The dipole polarizability of a Coulomb tail with a modified core, in three dimensions

One particle moves in the 3D continuum with H = −½∇² + V and V = −3/(4r) − (5/4)/(r + 4). The positive function ψ = (1 + r/4) exp(−r) solves Hψ = Eψ with E = −1/2, and so is the ground state. For W = r cos θ, bound α = 2⟨Wψ|(H − E)⁻¹|Wψ⟩/⟨ψ|ψ⟩ from both sides, using only averages in ψ. Bounds are rounded outwards. Widths are taken from the printed bounds; other table entries, intermediate steps and diagnostics use unrounded values.

As an exception, percentages come from the printed numbers.

The density ψ² has ⟨r⟩ = 111/62, ⟨r²⟩ = 261/62, ⟨r³⟩ = 1515/124 and ⟨r⁴⟩ = 1305/31. With u = rψ′/ψ, ⟨u²⟩ = 189/62, ⟨u²r⟩ = 1125/124 and ⟨u²r²⟩ = 990/31, and by parts ⟨2urᵏ⟩ = −(k + 3)⟨rᵏ⟩. The angular factor Y = cos θ has mean square 1/3, and −r²∇²Y = 2Y.

For a trial response Fψ, the energy above E is ½⟨|∇F|²⟩, so Hylleraas's principle reads α ≥ ⟨4FW − |∇F|²⟩. With F = f(r)Y this is (1/3)⟨4fr − f′² − 2f²/r²⟩. The best multiple of r gives Kirkwood's α ≥ (1/3)×(261/31)²/3 = 7569/961 ≈ 7.876. Adding r² gives the matrix [3, 222/31; 222/31, 783/31] and source v = (261/31, 1515/62), so f = 4022r/2615 + 2779r²/5230 and α ≥ (1/3)×(271263/10460) = 90421/10460 ≈ 8.6444.

From above, take any flow J that carries the induced charge, −∇·(ψ²J) = 2ψ²W. Then ⟨4FW − |∇F|²⟩ = ⟨|J|² − |J − ∇F|²⟩, so α ≤ ⟨|J|²⟩ (Thomson's principle), with no need for a gap. For J = aY r̂ + br∇Y, any a(r) fixes 2b = 2r² + ra′ + (2 + 2u)a, and α ≤ (1/3)⟨a² + 2b²⟩. A purely angular flow gives α ≤ (2/3)⟨r⁴⟩ = 870/31 ≈ 28.07. For a = c, the bound is (1/6)[5220/31 − 2×(783/31)c + Bc²], with B = 4×(189/62) − 6 = 192/31. At c = 261/64 it is α ≤ 43239/3968 ≈ 10.90. Two terms have B = [192/31, 459/31; 459/31, 2961/62] and the source 3v, so a = 4302/2725 + 2849r/2725 and α ≤ 2921121/337900 ≈ 8.6450.

With n terms on each side (powers 1, 2, 3, 4, … in f, and one lower in a):
n | ms | α ≥ | α ≤ | width/α
1 | 0.9 | 7.8 | 10.9 | 36%
2 | 2 | 8.64445 | 8.64493 | 0.0056%
3 | 4 | 8.644569 | 8.644614 | 0.00052%
4 | 8 | 8.6445773 | 8.6445826 | 6.1×10⁻⁵%
6 | 18 | 8.64457811 | 8.64457824 | 1.5×10⁻⁶%

Before rounding, the width is exactly ⟨|J − ∇F|²⟩. The flow accounts for 73% of it at n = 1 and 73% at n = 2. Kirkwood's value, 7569/961, is 8.9% too low. Read backwards with the last row, Unsöld's α ≤ 2⟨W²⟩/Δ limits the gap Δ from E to this channel's spectrum to at most 0.3247. The continuum is 1/2 above E, so the channel holds a bound state.